One qubit and two modes with rotating-wave and transverse coupling

With Pauli matrices X, Y, Z and untruncated oscillators a and b, in units of a's quantum,
H = 1.5Z + a†a + 1.5b†b + [(0.6X − 0.6iY)a† + h.c.] + X(b + b†).
Bound the ground energy E from below, by sums of squares and by constraints on the ground state's moments.

Bounds are rounded outwards (lower ones down, upper ones up). Gaps and percentages come from the printed numbers, unless stated otherwise.

H is real and commutes with Z(−1)^(a†a + b†b). A Ritz state with up to 10 quanta gives E ≤ −1.79427365, which is S ≈ 0.294 below the uncoupled level at −1.500. Dropping the squares A†A with A = 0.6X − 0.6iY + a and 1.5A†A with A = (2/3)X + b leaves −104/75 + 0.78Z, so E ≥ −2.1667, a gap of 1.3 S.

Any other squares A†A may be dropped too, if what remains acts on the qubit alone. Letting A combine a, a†, b, b† and qubit operators of the same symmetry gives −1.8310, closing 90% of that gap. Further terms in A, the best pair first:
Zb and Zb†: −1.8020, 98% closed (in their place, the pair with Za would reach about −1.8194).
Za and Za†: −1.8000, 98% closed.

Pruned and rounded, such a certificate is H = R + Σ Qᵢⱼvᵢ†vⱼ, with Q positive semidefinite and given by its lower triangle:
v = (X, iY, a, a†, b, b†, Zb, Zb†),
Q = [0.865; −0.779, 0.851; 0.623, −0.554, 0.975; −0.023, 0.046, 0, 0.025; 0.278, −0.122, −0.007, −0.051, 0.475; 0.117, −0.106, 0.051, 0.007, 0.015, 0.025; −0.142, 0.463, 0.009, 0.119, 0.029, 0.007, 0.961; −0.158, 0.142, −0.119, −0.009, −0.007, −0.029, −0.015, 0.039].
Expanding reproduces H's terms with oscillators, for example:
Xa: 0.623 − 0.023 = 0.6
iYa: 0.554 + 0.046 = 0.6
Xb: 0.278 + 0.117 + 0.463 + 0.142 = 1
a†a: 0.975 + 0.025 = 1
b†b: 0.475 + 0.025 + 0.961 + 0.039 = 1.5
iYb: 0.142 − 0.158 + 0.122 − 0.106 = 0
ab: 0.051 − 0.051 = 0
b†a: −0.007 + 0.007 = 0
b²: 0.015 − 0.015 = 0
Zab: −0.119 + 0.119 = 0
What remains is R = −1.805, so E ≥ −1.805. This short version closes 97% of the first gap.

Allowing every A that is linear in the oscillators is the same as minimizing ⟨H⟩ over moments of degree 2 with all ⟨A†A⟩ ≥ 0, and gives −1.8000. An eigenstate also has ⟨[H, O]⟩ = 0, which that optimum violates. Of the most violated cases, these four gain most, with shares from unrounded bounds:
[H, Xb] = −1 − 1.5Xb + 3iYb + 1.2(Zab − Za†b) has the mean 0.021. Imposed alone, it closes 2.5% of what is left.
[H, iYb] = −Z + 3Xb − 1.5iYb − 1.2(Zab + Za†b) − 2(Zb² + Zb†b) has the mean 0.020. Imposed alone, it closes under 1% of what is left.
[H, Xa] = −0.6 − 0.6Z − Xa + 3iYa + 1.2(Za² − Za†a) has the mean 0.010. Imposed alone, it closes under 1% of what is left.
[H, iYa] = −0.6 − 0.6Z + 3Xa − iYa − 1.2(Za² + Za†a) − 2(Zab + Zb†a) has the mean 0.014. Imposed alone, it closes under 1% of what is left.
A ground state has ⟨O†[H, O]⟩ ≥ 0 as well, since O cannot lower its energy. The cases that limit the fourth moments are
O = a²: ⟨1.2Xa†²a − 1.2iYa†²a + 2a†²a²⟩ ≤ 0.
O = ab: ⟨Xa†b†a + 0.6Xa†b†b − 0.6iYa†b†b + 2.5a†b†ab⟩ ≤ 0.
O = b²: ⟨2Xb†²b + 3b†²b²⟩ ≤ 0.

In the table O runs over the products whose commutator fits the degree, and ⟨Oᵢ†[H, Oⱼ]⟩ is a positive matrix.
constraints | moments | lower bound | gap/S | time
degree 2: squares | 17 | −1.8000 | 0.019 | 10 ms
and [H, O] | 17 | −1.7968 | 0.0086 | 10 ms
and O†[H, O] | 17 | −1.7968 | 0.0086 | 20 ms
degree 4: squares alone | 75 | −1.8000 | 0.019 | 60 ms
and O†[H, O] for O = a², ab, b² | 75 | −1.79438 | 3.6e-4 | 40 ms
and [H, O] | 75 | −1.794316 | 1.4e-4 | 40 ms
and O†[H, O] | 75 | −1.79427392 | 9.2e-7 | 80 ms
Squares of degree 4 alone gain nothing, as their quartic terms cannot cancel. The solver's residuals are bounded with the ground state's ‖aᵏψ‖ ≤ 1.2ᵏ and ‖bᵏψ‖ ≤ (2/3)ᵏ, which follow from taking those powers for O. Maximizing ⟨H⟩ under the last row's constraints gives E ≤ −1.794243 with no trial state.

With ⟨H⟩ held below the Ritz bound, the sixth row encloses these moments of the equal mixture of ground states:
moment | first row's optimum (uncertified) | proved
⟨Z⟩ | −0.829 | [−0.8370, −0.8367]
⟨Xa⟩ | −0.121 | [−0.1085, −0.1082]
⟨iYa⟩ | 0.014 | [0.0108, 0.0109]
⟨Xb⟩ | −0.357 | [−0.3400, −0.3397]
⟨a²⟩ | 0.081 | [0.0714, 0.0716]
⟨a†a⟩ | 0.040 | [0.0350, 0.0352]
⟨b†b⟩ | 0.164 | [0.1482, 0.1485]